Temple and Schur bounds for Mn₃Fe as a cubane

Sites 1, 2, 4 are Mn²⁺ (s = 5/2); site 3 is Fe³⁺ (s = 5/2). H = Σ J Sᵢ·Sⱼ over 6 bonds (model values, cm⁻¹):
J = 12 on 2–3
J = 10 on 1–3
J = 8 on 3–4
J = 2 on 1–2, 1–4, 2–4
Bound E(S), the lowest energy of total spin S, and find the ground state's spin.

Bounds are rounded outwards (lower ones down, upper ones up), and the squared elements w and the terms of Schur's sum are rounded up. Errors and differences come from the printed numbers.

With S(…) summing spins, H is H₀ = 2 S₁·S₄ + 2 S(1,4)·S₂ + 10 S(1,2,4)·S₃ plus V = 2 S₂·S₃ − 2 S₃·S₄. If S(1,4) and S(1,2,4) have spins a and b, H₀ has Kambe's levels ε = −4 b(b+1) + 5 S(S+1) − 70. Piece by piece,
  2 S₂·S₃ ≥ −2×(5/2)×(5/2 + 1) = −17.5
  −2 S₃·S₄ ≥ −2×(5/2)×(5/2) = −12.5
So V ≥ −17.5 − 12.5 = −30.

By Weyl, a sector's nth level is at least its nth ε − 30; ρ is this bound for n = 2. Its first Kambe state has ⟨H⟩ = η ≥ E, where each bond of V adds J × projection factors × the dot product of the groups it joins. V's squared elements w to other states follow from 6j symbols, and only nonzero ones are listed. Temple gives E ≥ η − Σw/(ρ − η) if η < ρ. The Schur complement gives E ≥ L if L < ρ and Σ w/(ε − 30 − L) ≤ η − L.

S = 5, 21 multiplets: (a, b) = (5, 15/2) at ε = −175, (4, 13/2) at −115, (5, 13/2) at −115, (3, 11/2) at −63, …
  η = −175 + 2×(1/3)×(−85/4) − 2×(1/3)×(−85/4) = −175, and ρ = −145.
  To (4, 13/2) at −115: w = 2²×50/21 < 9.524
  To (5, 13/2) at −115: w = (2×2 + 2)²×50/63 < 28.58
  Temple: E ≥ −175 − 38.104/30 ≥ −176.271.
  Schur: L = −176.221 works, as 9.524/31.221 + 28.58/31.221 ≤ 0.3051 + 0.9155 = 1.2206 ≤ 1.221.

S = 4, 24 multiplets: (a, b) = (4, 13/2) at ε = −165, (5, 13/2) at −165, (3, 11/2) at −113, (4, 11/2) at −113, …
  η = −165 + 2×(5/13)×(−75/4) − 2×(4/13)×(−75/4) = −4365/26, between −167.8847 and −167.8846. The lowest ε is degenerate, so Weyl's E ≥ −195 stands.

S = 3, 24 multiplets: (a, b) = (3, 11/2) at ε = −153, (4, 11/2) at −153, (5, 11/2) at −153, (2, 9/2) at −109, …
  η = −153 + 2×(5/11)×(−65/4) − 2×(3/11)×(−65/4) = −1748/11, between −158.9091 and −158.909. The lowest ε is degenerate, so Weyl's E ≥ −183 stands.

S = 2, 21 multiplets: (a, b) = (2, 9/2) at ε = −139, (3, 9/2) at −139, (4, 9/2) at −139, (5, 9/2) at −139, …
  η = −139 + 2×(5/9)×(−55/4) − 2×(2/9)×(−55/4) = −889/6, between −148.1667 and −148.1666. The lowest ε is degenerate, so Weyl's E ≥ −169 stands.

Diagonalization certifies −175.64099 ≤ E(5) ≤ −175.64098. Errors from that upper end, relative to η − E ≈ −175 + 175.64098 = 0.64098, with Schur and Ritz keeping the lowest Kambe states exactly:
  Weyl: ≥ −205 (4580%)
  Temple: ≥ −176.271 (98.3%)
  1 state: ≥ −176.221 (90%), ≤ −175 (100%)
  3 states: ≥ −175.6451 (0.64%), ≤ −175.629 (1.9%)
  6 states: ≥ −175.64103 (<0.01%), ≤ −175.64084 (0.022%)
With the true second level, about −118.92, in place of ρ, Temple's formula would give −175 − 38.104/56.08 ≈ −175.679, an error of 5.9%.

For other spins Weyl gives E(1) ≥ −153 from (1, 7/2), E(6) ≥ −145 from (5, 15/2), E(0) ≥ −135 from (0, 5/2), and no less for the rest. That leaves S = 3, 4 and 5 open. With every sector diagonalized, E(5) ≤ −175.64098 and any other spin has E ≥ −169.2947, so 5 is lowest, by at least 6.34628 cm⁻¹.